3-state Potts model on the ABC-stacked triangular lattice, with J₁, J₂, J₃ and J₄

The infinite ABC-stacked triangular lattice consists of the integer points (x, y, z) with x − y ≡ z mod 3, with metric R² = x² + xy + y² + 4z². Each site has one of 3 colours s, and H = Σ J δ(sᵢ, sⱼ), counting each pair once, with couplings labelled by symmetry class.

class | R² | example | pairs per site
1 | 3 | (0,0,0) to (1,1,0) | 3
2 | 5 | (0,0,0) to (1,0,1) | 3
3 | 8 | (0,0,0) to (0,2,1) | 3
4 | 9 | (0,0,0) to (3,0,0) | 3

Bound the ground-state energy per site, E₀, for (J₁, J₂, J₃, J₄) = (5, −2, 1, 2), (8, 9, 8, −3), (−8, 7, 7, 9) and (4, 1, 1, 1).

With spatial averages P = ⟨δ(sᵢ, sⱼ)⟩, the energy per site is E = 3J₁P₁ + 3J₂P₂ + 3J₃P₃ + 3J₄P₄. An inequality that holds in every state of a small cluster can be averaged over all the cluster's symmetry images. That makes it a linear constraint on these moments in any configuration, periodic or not. Below, a, b, c, … are the values on a cluster's sites, in order, and brackets give the classes of their pairs. Each step adds a constraint that the last optimum violates, and minimizes E again. The steps were picked from a wider search, with the final certificate known.

For (5, −2, 1, 2), E = 15P₁ − 6P₂ + 3P₃ + 6P₄. Term by term, E ≥ −6 at the moments (P₁, P₂, P₃, P₄) = (0, 1, 0, 0).
On the triangle a (0,0,0), b (1,1,0), c (1,0,1) [ab in class 1; ac, bc in 2], weights 1, 1, −1 give ⟨Σ N²⟩ = 3 + 2P₁ − 4P₂ ≥ 1, or L₁ = 1 + P₁ − 2P₂ ≥ 0. Here N is the total weight of the sites of one colour, and 3 integers with a given sum have the least Σ N² when as equal as possible. It was −1 at the last optimum; now linear programming gives E ≥ −3 at (0, 1/2, 0, 0).
On the rhombus a (2,−1,0), b (0,0,0), c (3,0,0), d (1,1,0) [ab, ac, ad, bd, cd in 1; bc in 4], unit weights give ⟨Σ N²⟩ = 4 + 10P₁ + 2P₄ ≥ 4+1+1, or L₂ = −1 + 5P₁ + P₄ ≥ 0. It was −1; now E ≥ −3/5 at (1/5, 3/5, 0, 0).
On the centred triangle a (0,0,0), b (3,0,0), c (1,1,0), d (0,3,0) [ac, bc, cd in 1; ab, ad, bd in 4], unit weights give ⟨Σ N²⟩ = 4 + 6P₁ + 6P₄ ≥ 4+1+1, or L₃ = −1 + 3P₁ + 3P₄ ≥ 0. It was −2/5; now E ≥ 0 at (1/6, 7/12, 0, 1/6).
On the tetrahedron a (2,−1,0), b (0,0,0), c (1,1,0), d (1,0,1) [ab, ac, bc in 1; ad, bd, cd in 2], weights 1, 1, 1, −1 give ⟨Σ N²⟩ = 4 + 6P₁ − 6P₂ ≥ 1+1, or L₄ = 1 + 3P₁ − 3P₂ ≥ 0. It was −1/4; now E ≥ 1/2 at (1/6, 1/2, 0, 1/6).
The certificate is E − 1/2 = (3/4)L₂ + (7/4)L₃ + 2L₄ + 3P₃, in which no term is negative. From above, a search of periodic cells suggests colour 1 at (0,0,0); colour 2 at (1,1,0); otherwise colour 3, with periods (1,0,1), (3,−2,−1), (1,2,−1) (4-site cell). Per cell 2 of 12, 6 of 12, 0 of 12 and 2 of 12 pairs are alike, which matches the optimum, so E₀ = 1/2.
Relative to the ordering energy (a uniformly random configuration’s energy minus this one’s), 6 − 1/2 = 11/2, the gap went 118%, 64%, 20%, 9.1%, 0, and dropping one constraint reopens it to 9.1% (L₂), 13% (L₃) or 9.1% (L₄). As P₁ = 1/6 + (1/4)L₂ − (1/12)L₃, any configuration within ε of E₀ has 1/6 − (1/21)ε ≤ P₁ ≤ 1/6 + (1/3)ε.

For (8, 9, 8, −3), E = 24P₁ + 27P₂ + 24P₃ − 9P₄. With L₁ to L₄, E ≥ −9 at (0, 0, 0, 1).
On the rectangle a (0,0,0), b (1,1,0), c (−1,1,1), d (0,2,1) [ab, cd in 1; ac, bd in 2; ad, bc in 3], unit weights give ⟨Σ N²⟩ = 4 + 4P₁ + 4P₂ + 4P₃ ≥ 4+1+1, or L₅ = −1 + 2P₁ + 2P₂ + 2P₃ ≥ 0. It was −1; now E ≥ 3 at (0, 0, 1/2, 1).
On a (0,0,0), b (1,1,0), c (−1,2,0), d (1,0,1), e (0,2,1) [ab, ac, bc, de in 1; ad, bd, be, ce in 2; ae, cd in 3], unit weights give ⟨Σ N²⟩ = 5 + 8P₁ + 8P₂ + 4P₃ ≥ 4+4+1, or L₆ = −1 + 2P₁ + 2P₂ + P₃ ≥ 0. It was −1/2, but (1/2, 0, 0, 1) still reaches 3.
On a (0,0,0), b (1,1,0), c (−1,2,0), d (1,0,1), e (0,2,1), with [ab] for δ(a, b), add these lines, whose means follow the arrows:
  2[de] + [ab] + [ac] + [bc] → 5P₁
  2([ad] + [bd] + [be] + [ce]) → 8P₂
  2([ae] + [cd]) → 4P₃
Over 3⁵ states the least sum is 3, so L₇ = −3 + 5P₁ + 8P₂ + 4P₃ ≥ 0. It was −1/2; now E ≥ 7/2 at (1/3, 1/6, 0, 1).
On (0,0,0), (3,0,0), (1,0,1) [ac in 2; bc in 3; ab in 4], weights −1, 1, 1 give ⟨Σ N²⟩ = 3 − 2P₂ + 2P₃ − 2P₄ ≥ 1, or L₈ = 1 − P₂ + P₃ − P₄ ≥ 0. It was −1/6; now E ≥ 14/3 at (1/3, 1/9, 1/9, 1).
The certificate is E − 14/3 = (11/3)L₆ + (10/3)L₇ + 7L₈ + 2(1 − P₄). Take colour 1 where 2x + z ≡ 0, 1 mod 6; colour 2 for 3, 5; otherwise colour 3 (6-site cell). Per cell 6 of 18, 2 of 18, 2 of 18 and 18 of 18 pairs are alike, which matches the optimum, so E₀ = 14/3.
Relative to the ordering energy, 22 − 14/3 = 52/3, the gap went 79%, 9.6%, 9.6%, 6.7%, 0, and dropping one constraint reopens it to 5.3% (L₆), 9.6% (L₇) or 6.7% (L₈). For general couplings the multipliers are (12J₁ − 5J₂ − 5J₃)/3 on L₆, (2J₂ + 2J₃ − 3J₁)/3 on L₇, 2J₃ − J₂ on L₈ and J₂ − 2J₃ − 3J₄ on (1 − P₄). Varying J₂ alone, the proof holds for 7 ≤ J₂ ≤ 56/5.

For (−8, 7, 7, 9), E = −24P₁ + 21P₂ + 21P₃ + 27P₄. With L₁ to L₈, E ≥ −24 at (1, 0, 0, 0).
On (0,0,0), (3,0,0), (1,1,0) [ac, bc in 1; ab in 4], weights 1, 1, −1 give ⟨Σ N²⟩ = 3 − 4P₁ + 2P₄ ≥ 1, or L₉ = 1 − 2P₁ + P₄ ≥ 0. It was −1; now E ≥ −171/16 at (1/2, 1/16, 0, 0).
On the sites of L₃, weights 1, 1, −1, 1 give ⟨Σ N²⟩ = 4 − 6P₁ + 6P₄ ≥ 1+1, or L₁₀ = 1 − 3P₁ + 3P₄ ≥ 0. It was −1/2; now E ≥ −36/5 at (3/5, 0, 0, 4/15).
On a (0,0,0), b (3,0,0), c (1,1,0), d (0,3,0), e (1,0,1), add:
  −([ac] + [bc]) − 2[cd] → −4P₁
  [ae] + [ce] → 2P₂
  [be] → P₃
  2([ad] + [bd]) + [ab] → 5P₄
Over 3⁵ states the least sum is −1, so L₁₁ = 1 − 4P₁ + 2P₂ + P₃ + 5P₄ ≥ 0. It was −1/15; now E ≥ −7 at (2/3, 0, 0, 1/3).
The certificate is E + 7 = 4L₁₀ + 3L₁₁ + 15P₂ + 18P₃. Take colour 1 where 2x + y − 8z ≡ 0, 3 mod 18; colour 2 for 12, 15; otherwise colour 3 (6-site cell). Per cell 12 of 18, 0 of 18, 0 of 18 and 6 of 18 pairs are alike, which matches the optimum, so E₀ = −7.
Relative to the ordering energy, 15 + 7 = 22, the gap went 77%, 17%, 0.91%, 0, and dropping one constraint reopens it to 0.91% (L₁₁). Dropping just L₁₀ costs nothing. The simpler choice of colour 1 where 4x + 2y − z ≡ 0 mod 9; colour 2 for 3; otherwise colour 3 (3-site cell) has moments (1/3, 0, 1/3, 0), so the certificate's nonzero term is P₃ = 1/3, and it lies 18·(1/3) = 6 above the lower bound.

For (4, 1, 1, 1), E = 12P₁ + 3P₂ + 3P₃ + 3P₄. With L₁ to L₁₁, E ≥ 7/2 at (1/6, 1/3, 0, 1/6).
The certificate is E − 7/2 = (3/2)L₂ + (1/2)L₃ + (3/2)L₆ + (3/2)P₃. Take colour 1 at (0,0,0), (−2,1,0), (1,0,1), (2,1,1); colour 2 at (0,3,0), (−2,0,1), (2,0,2), (0,1,2); otherwise colour 3, with periods (3,−2,−1), (1,2,−1), (5,0,2) (12-site cell). Per cell 6 of 36, 12 of 36, 0 of 36 and 6 of 36 pairs are alike, which matches the optimum, so E₀ = 7/2.
Relative to the ordering energy, 7 − 7/2 = 7/2, dropping one constraint reopens the gap to 14% (L₂) or 5.7% (L₃). Dropping just L₆ costs nothing. For general couplings the multipliers are (3J₁ − 3J₂ − 3J₄)/4 on L₂, (J₂ + 5J₄ − J₁)/4 on L₃, 3J₂/2 on L₆ and (6J₃ − 3J₂)/2 on P₃. Varying J₃ alone, the proof holds for J₃ ≥ 1/2.

The searches whose results were kept took 0.5 s.